Handy–Bessis bounds for a superconducting island with Josephson energy −25 cos φ + 3 cos 2φ + 4 cos 3φ

A superconducting island has H = 4n² + V in units of its charging energy e²/2C, with V = −25 cos φ + 3 cos 2φ + 4 cos 3φ. The phase φ has period 2π, and n = −i d/dφ counts Cooper pairs, with no cut-off. V has local minima of −20.6 at φ ≈ ±0.705; a local maximum of −18.0 at φ = 0; a local maximum of 24.0 at φ = π. Bound the lowest level, E₀.

Bounds, including derived ones, are rounded outwards (lower ones down, upper ones up). Widths come from the printed numbers.

The lowest state has no node, so cₜ = ∫ψ cos tφ dφ are the moments of a positive measure. For a test function h, (H − E)h = R with
  R = −4h″ + (−25 cos φ + 3 cos 2φ + 4 cos 3φ − E)h.
At E = E₀, ∫Rψ dφ = 0. Taking h = cos tφ gives
  2cₜ₊₃ + 1.5cₜ₊₂ − 12.5cₜ₊₁ + [4t² − E]cₜ − 12.5cₜ₋₁ + 1.5cₜ₋₂ + 2cₜ₋₃ = 0
With c₀ = 1, in terms of E, c₁ and c₂,
  c₃ = 0.25E + 6.25c₁ − 0.75c₂
  c₄ = (100 − 3E − 119c₁ + 8Ec₁ + 93c₂)/16
  c₅ = (−348 + 109E + 3193c₁ − 24Ec₁ − 1091c₂ + 32Ec₂)/64
  c₆ = (10788 − 1779E + 32E² − 50471c₁ + 1672Ec₁ + 17629c₂ − 192Ec₂)/256
  c₇ = (−271964 + 27181E − 192E² + 753401c₁ − 27608Ec₁ + 256E²c₁ − 358019c₂ + 6752Ec₂)/1024

Their Toeplitz matrix must be positive. Where that fails, some h has R > 0, which the integral above forbids at E₀. At E = −17.6,
  h = 7 + 3 cos 2φ − cos 3φ
  h″ = −12 cos 2φ + 9 cos 3φ
  R = 125.7 − 208 cos φ + 134.3 cos 2φ − 63.1 cos 3φ + 17 cos 4φ + 4.5 cos 5φ − 2 cos 6φ
R is positive, with minimum 1.8 at φ ≈ ±0.630. As h > 0 too, the local energy E + R/h exceeds E, and E₀ > −17.6 (Barta).
At E = −16.23,
  h = 181 + 225 cos φ + 55 cos 2φ − 7 cos 3φ − 10 cos 4φ − cos 5φ
  h″ = −225 cos φ − 220 cos 2φ + 63 cos 3φ + 160 cos 4φ + 25 cos 5φ
  R = 193.63 − 243.75 cos φ + 23.65 cos 2φ + 131.89 cos 3φ − 169.8 cos 4φ + 108.27 cos 5φ − 16.5 cos 6φ − 21.5 cos 7φ − 2 cos 8φ
R is positive, with minimum 3.8 at φ ≈ ±0.764. Also h > 0, so E₀ > −16.23.
At E = −14,
  h = −22.5 − 40 cos φ − 10 cos 2φ + cos 3φ
  h″ = 40 cos φ + 40 cos 2φ − 9 cos 3φ
  R = 172 − 111 cos φ + 40 cos 2φ + 25 cos 3φ − 107.5 cos 4φ − 18.5 cos 5φ + 2 cos 6φ
R is positive, with minimum 2.0 at φ = 0. Here h changes sign at φ ≈ ±1.93. Kept only where h < 0, so that hR < 0, the test function is a trial state of energy below E, so E₀ < −14.
At E = −16,
  h = −172.5 − 240 cos φ − 58 cos 2φ + 7 cos 3φ + 10 cos 4φ + cos 5φ
  h″ = 240 cos φ + 232 cos 2φ − 63 cos 3φ − 160 cos 4φ − 25 cos 5φ
  R = 167 − 208 cos φ + 76 cos 2φ − 84.5 cos 3φ + 133 cos 4φ − 114.5 cos 5φ + 16.5 cos 6φ + 21.5 cos 7φ + 2 cos 8φ
R is positive, with minimum 2.4 at φ ≈ ±0.279. Here h changes sign at φ ≈ ±2.55, so E₀ < −16.
The table has the best bounds found as more moments are used, each with an exactly checked h. Diagonalization guides the search for E. The interval's width is relative to the first excitation energy, E₁ − E₀ ≈ 8.59.

moments up to | largest parity block | E₀ | width | seconds
harmonic 4 | 3 | [−19.0, −2.9] | 1.9 | 0.04
harmonic 6 | 4 | [−17.2, −14.3] | 0.34 | 0.03
harmonic 8 | 5 | [−16.20, −16.04] | 0.019 | 0.04
harmonic 10 | 6 | [−16.1259, −16.1171] | 0.0010 | 0.06
harmonic 12 | 7 | [−16.12169, −16.12099] | 8.1×10⁻⁵ | 0.06
harmonic 14 | 8 | [−16.1213465, −16.1213390] | 8.7×10⁻⁷ | 0.07
harmonic 16 | 9 | [−16.12134292, −16.12134254] | 4.4×10⁻⁸ | 0.09

Let E* be the lowest level for V = −12.5 cos φ + 3 cos 2φ + 4 cos 3φ. With test functions h,
  R = −4h″ + (−12.5 cos φ + 3 cos 2φ + 4 cos 3φ − E)h
  2cₜ₊₃ + 1.5cₜ₊₂ − 6.25cₜ₊₁ + [4t² − E]cₜ − 6.25cₜ₋₁ + 1.5cₜ₋₂ + 2cₜ₋₃ = 0
  c₃ = 0.25E + 3.125c₁ − 0.75c₂
  c₄ = (100 − 6E − 163c₁ + 16Ec₁ + 86c₂)/32
  c₅ = (−396 + 118E + 2011c₁ − 48Ec₁ − 1582c₂ + 64Ec₂)/128
At E = −7.1,
  h = 123000 + 124000 cos φ + 3000 cos 2φ − 16000 cos 3φ − 5000 cos 4φ + cos 5φ
  h″ = −124000 cos φ − 12000 cos 2φ + 144000 cos 3φ + 80000 cos 4φ − 25 cos 5φ
  R = 70800 − 21850 cos φ + 3802 cos 2φ + 901.5 cos 3φ − 3006.25 cos 4φ + 13357.1 cos 5φ − 39506.25 cos 6φ − 9998.5 cos 7φ + 2 cos 8φ
R is positive, with minimum 15000 at φ = 0. Also h > 0, so E* > −7.1.
At E = −6.5,
  h = −900000 − 1000000 cos φ − 30000 cos 2φ + 120000 cos 3φ + 40000 cos 4φ − cos 5φ
  h″ = 1000000 cos φ + 120000 cos 2φ − 1080000 cos 3φ − 640000 cos 4φ + 25 cos 5φ
  R = 595000 − 362500 cos φ + 184998 cos 2φ − 62501.5 cos 3φ + 25006.25 cos 4φ − 130106.5 cos 5φ + 300006.25 cos 6φ + 79998.5 cos 7φ − 2 cos 8φ
R is positive, with minimum 57000 at φ ≈ ±1.46. Here h < 0, so the local energy E + R/h is below E, and E* < −6.5.
Moments up to harmonic 16 put E* in [−6.78671781, −6.78671762], and E* − E₀ in [9.33462473, 9.33462530].